Ground-state energy of soft matter on a line with the flat-topped repulsion exp(−(r/1.4)⁵)

Identical classical particles lie on a line at mean density 1, with the pair energy v(r) = exp(−(r/1.4)⁵). They may coincide. Bound e₀, the infimum of the energy per particle e over all periodic configurations, with any cell and any number of particles in it.

Bounds are rounded outwards (lower ones down, upper ones up) after allowing for numerical error, which can move even a round value. Unless stated otherwise, gaps come from the printed bounds.

Poisson summation gives, for any smooth and rapidly falling radial h,
e = [ĥ(0) − h(0)]/2 + ½ Σ n (v − h)(r) + ½ Σ m ĥ(k),
where n is the mean number of partners at distance r, m ≥ 0 is the Bragg intensity at |k| > 0 (1 for each reciprocal vector of a lattice), and transforms use exp(−2πik·x). The first term is Cohn and Kumar's bound if h ≤ v and ĥ ≥ 0. Numerically v̂(0) = 2.571, and v̂ dips to −0.34 at k = 0.53, so h = v isn't allowed. The evenly spaced crystal has its first Bragg shell at 1.000, and putting that at the dip would take (1.000/0.53) = 1.9 particles per site.

The best trial crystal from a wider scan, and four of its rivals, with each pair on a site costing v(0) = 1. Both v and e use the unrounded r, and e covers all shells, with the tail bounded.
crystal | per site | first three r (n) on other sites | v(r) | e, at most
evenly spaced | 2 | 2 (4), 4 (4), 6 (4) | 0.00261, <10⁻¹², <10⁻¹² | 0.5053
evenly spaced | 1 | 1 (2), 2 (2), 3 (2) | 0.830, 0.00261, <10⁻¹² | 0.833
evenly spaced | 3 | 3 (6), 6 (6), 9 (6) | <10⁻¹², <10⁻¹², <10⁻¹² | 1.001
evenly spaced | 4 | 4 (8), 8 (8), 12 (8) | <10⁻¹², <10⁻¹², <10⁻¹² | 1.51
evenly spaced | 5 | 5 (10), 10 (10), 15 (10) | <10⁻¹², <10⁻¹², <10⁻¹² | 2.01
Thick alternating slabs of two crystals do better: evenly spaced with 2 per site (volume 0.94 per particle, e ≤ 0.5254) and evenly spaced with 1 per site (volume 1.69 per particle, e ≤ 0.0771). The lever rule gives them 23/25 and 2/25 of the particles, so e₀ ≤ 0.4896.

A certificate of degree 3. With x = 0.3πr² and y = πk²/0.3, the transform takes x, x², x³ times e⁻ˣ to 0.5 − y, 0.75 − 3y + y², 1.875 − 11.25y + 7.5y² − y³ times 0.3^(−1/2) e⁻ʸ. So
h = (0.999 + 0.139x + 0.18x² − 0.087x³) e⁻ˣ has
ĥ = 0.3^(−1/2) (1.040375 + 0.29975y − 0.4725y² + 0.087y³) e⁻ʸ.
Interval arithmetic proves h ≤ v and ĥ ≥ 0. It's nearly tight at r = 0 (v = 1.000, h = 0.9990), r = 1.8 (v = 0.02980, h = 0.02948) and k = 0.56 (ĥ = 0.00070). With ĥ(0) = 1.8995 it gives e₀ ≥ 0.450.

Higher degrees, verified in the same way, with the best of five widths. Gaps are relative to the upper bound. The shells (uncertified) are the first with a weight over 0.001 in the relaxed optimum, the cheapest n, m ≥ 0 that obey Poisson's formula to that degree. No configuration need have them.
degree | x/πr² | r (n) | k (m) | lower bound | gap | seconds (for that width)
3 | 0.3 | 0 (0.79), 1.798 (3.62) | 0.559 (2.02) | 0.4519 | 7.7% | 0.06
7 | 0.3 | 0 (0.8), 1.798 (3.6), 3.597 (3.6) | 0.556 (2), 1.113 (2) | 0.4536 | 7.4% | 0.07
15 | 0.4 | 0 (0.8), 1.798 (3.6), 3.596 (3.6) | 0.556 (2), 1.112 (2) | 0.4536 | 7.4% | 0.1
Degrees 27 and 41 gave no better verified bound. So 0.4536 ≤ e₀ ≤ 0.4896.

The gap, from unrounded values, shell by shell in the best trial state (within a slab, m is multiplied by its density):
crystal, per site | shell | n or m | share of gap
evenly spaced, 2 | r = 0 | 1 | under 0.1%
evenly spaced, 2 | r = 1.88 | 4 | 18.0%
evenly spaced, 2 | k = 0.532 | 2.13 | 9.2%
evenly spaced, 2 | k = 1.064 | 2.13 | 0.8%
evenly spaced, 1 | r = 1.69 | 2 | 2.1%
evenly spaced, 1 | r = 3.38 | 2 | under 0.1%
evenly spaced, 1 | k = 0.592 | 1.18 | 0.7%
evenly spaced, 1 | k = 1.183 | 1.18 | under 0.1%
The density difference between the slabs, which is intensity near k = 0, supplies 69.2%. Farther shells supply under 0.1%.

The last h also proves e₀ ≥ 0.9536ρ − 0.5 at every density ρ. If no two particles are closer than r₀, h ≤ v is only needed beyond it, and degree 41 gives e ≥ 0.4618 for r₀ = 0.1, e ≥ 0.4851 for r₀ = 0.2 and e ≥ 0.5200 for r₀ = 0.3. So no configuration that keeps all particles 0.3 apart can reach e₀.

The relaxed optimum ignores that particles are indivisible. Its shells, unrounded, give the count X in a random interval of length 1.8 the variance 0.004, but an integer with that mean has at least 0.16. Averaging (X − 1)(X − 2) ≥ 0 gives Yamada's condition Σ n γ(r) ≥ 1.6, where γ is the overlap of two such windows, which ends at r = 1.8. So h + λγ ≤ v adds 0.8λ to the bound. With λ ≈ 0.30 and a new h of degree 15, 0.4658 ≤ e₀ ≤ 0.4896, which closes 34% of the gap. The first shells move to r (n) = 0 (0.86), 1.728 (0.73), 1.899 (3.01), 3.732 (3.72).